Sum-rule bounds on the polarizability of ClBS

ClBS is linear, in the order Cl–B–S along z. It has Cl–B = 1.69 Å and B–S = 1.62 Å. Ĥ is the Coulomb Hamiltonian of 6 electrons (32 more are frozen) in 6 orbitals: 11σ² 4π⁴ of Hartree–Fock (RHF) in aug-cc-pVDZ, and the 3 virtual combinations spanning their coupled response to an electric field along z. Its rounded integrals define a finite-basis problem, not the continuum one. Energies are in Eh, with totals counted from E(RHF) = −881.790 Eh. The Fock levels are 11σ −0.532 (73% on S), 4π −0.397 (75% on S), v₁ 0.105 and v₂ 0.194. Percentages are uncertified weights of orbitals on atoms and, below, of vectors in excitations i → a of the RHF determinant (only the largest are listed).

ψ is the lowest of 55 ¹A₁ states (in C₂v). An excited state n, at ω above it, has strength s = |⟨n|Z|ψ⟩|², where Z sums the electrons' coordinates. Bound α_zz = 2Σs/ω in atomic units, from the sums m_k = Σsωᵏ, which are expectation values in ψ, and a sharp floor under ω. Bounds are rounded outwards. Widths are taken from the printed bounds; other table entries, intermediate steps and diagnostics use unrounded values.

Z takes ψ into 54 excited ¹A₁ states, as 71% 4π → v₁ and 25% 11σ → v₂. The lowest (98% 4π → v₁) has ω ≥ Δ = 0.254. Both ψ and Δ come from an untimed diagonalization, and are then verified. The sums are m₀ = 9.44880, m₁ = 3.96147, m₂ = 1.72241 and m₃ = 0.783587. Putting every ω at Δ gives Unsöld's α_zz ≤ 2m₀/Δ = 18.898/0.254 ≈ 74.5. The mean is a₁ = m₁/m₀ = 0.41926, so by convexity α_zz ≥ 18.898/0.41926 ≈ 45.0. With the variance b₁² = m₂/m₀ − a₁² ≈ 0.00651, the worst case is a 2×2 matrix with elements a₁, b₁ and a* that has one level at Δ. That needs a* = 0.254 + 0.00651/(0.41926 − 0.254) ≈ 0.2934, so α_zz ≤ 18.898/(0.41926 − 0.00651/0.2934) ≈ 47.6. From m₃ the true element is a₂ ≈ 0.5793, and 18.898/(0.41926 − 0.00651/0.5793) ≈ 46.31 is a lower bound again. In general the sums through m_2k fix k Lanczos steps, and α_zz = 2m₀/(a₁ − b₁²/(a₂ − b₂²/…)). As the derivatives of 1/ω alternate in sign, this is too low when cut off after a_k (Gauss), and too high when closed by the a* that puts a pole at Δ (Radau):
k | a_k | b_k | a* | α_zz ≥ | ≤ | width/middle
1 | 0.4193 | 0.08071 | 0.2934 | 45.0 | 47.6 | 5.6%
2 | 0.5793 | 0.2432 | 0.4610 | 46.31 | 46.69 | 0.82%
3 | 1.117 | 0.4474 | 0.5592 | 46.445 | 46.516 | 0.15%
4 | 1.450 | 0.4097 | 0.4425 | 46.4655 | 46.4745 | 0.019%

The 4 steps take 0.5 ms. At k = 2, Gauss puts the rounded strengths 8.050 at 0.386 and 1.398 at 0.613, and Radau 0.860 at 0.254, 8.300 at 0.424 and 0.288 at 0.782. The uncertified spectrum's main lines are 5.62 at 0.360 (93% 4π → v₁), 3.68 at 0.496 (96% 11σ → v₂) and 0.0897 at 0.729 (79% 4π² → v₁²). Radau's pole at Δ gives 15% of its bound, but that level is dark. The upper side has 59% of the unrounded slack. The oscillator strengths sum to 2m₁ = 7.92, against 6 active electrons, and Kirkwood's continuum formula 4m₀²/6 = 59.52 is no lower bound here: it exceeds the upper one.

For comparison, coupled Hartree–Fock with all electrons and all of aug-cc-pVDZ gives α_zz = 66.9 (uncertified). At a frequency ν < 0.254, 2/ω becomes 1/(ω − ν) + 1/(ω + ν). At k = 4, the ν² coefficient of α_zz lies in [301.9, 303.3], and α_zz(ν) in:
ν | k = 1 | k = 2 | k = 4
0.076 | [46.6, 50.0] | [48.07, 48.66] | [48.282, 48.302]
0.15 | [51.6, 59.3] | [54.0, 56.0] | [54.53, 54.64]
0.23 | [64.4, 124.1] | [70.1, 94.0] | [72.0, 74.6]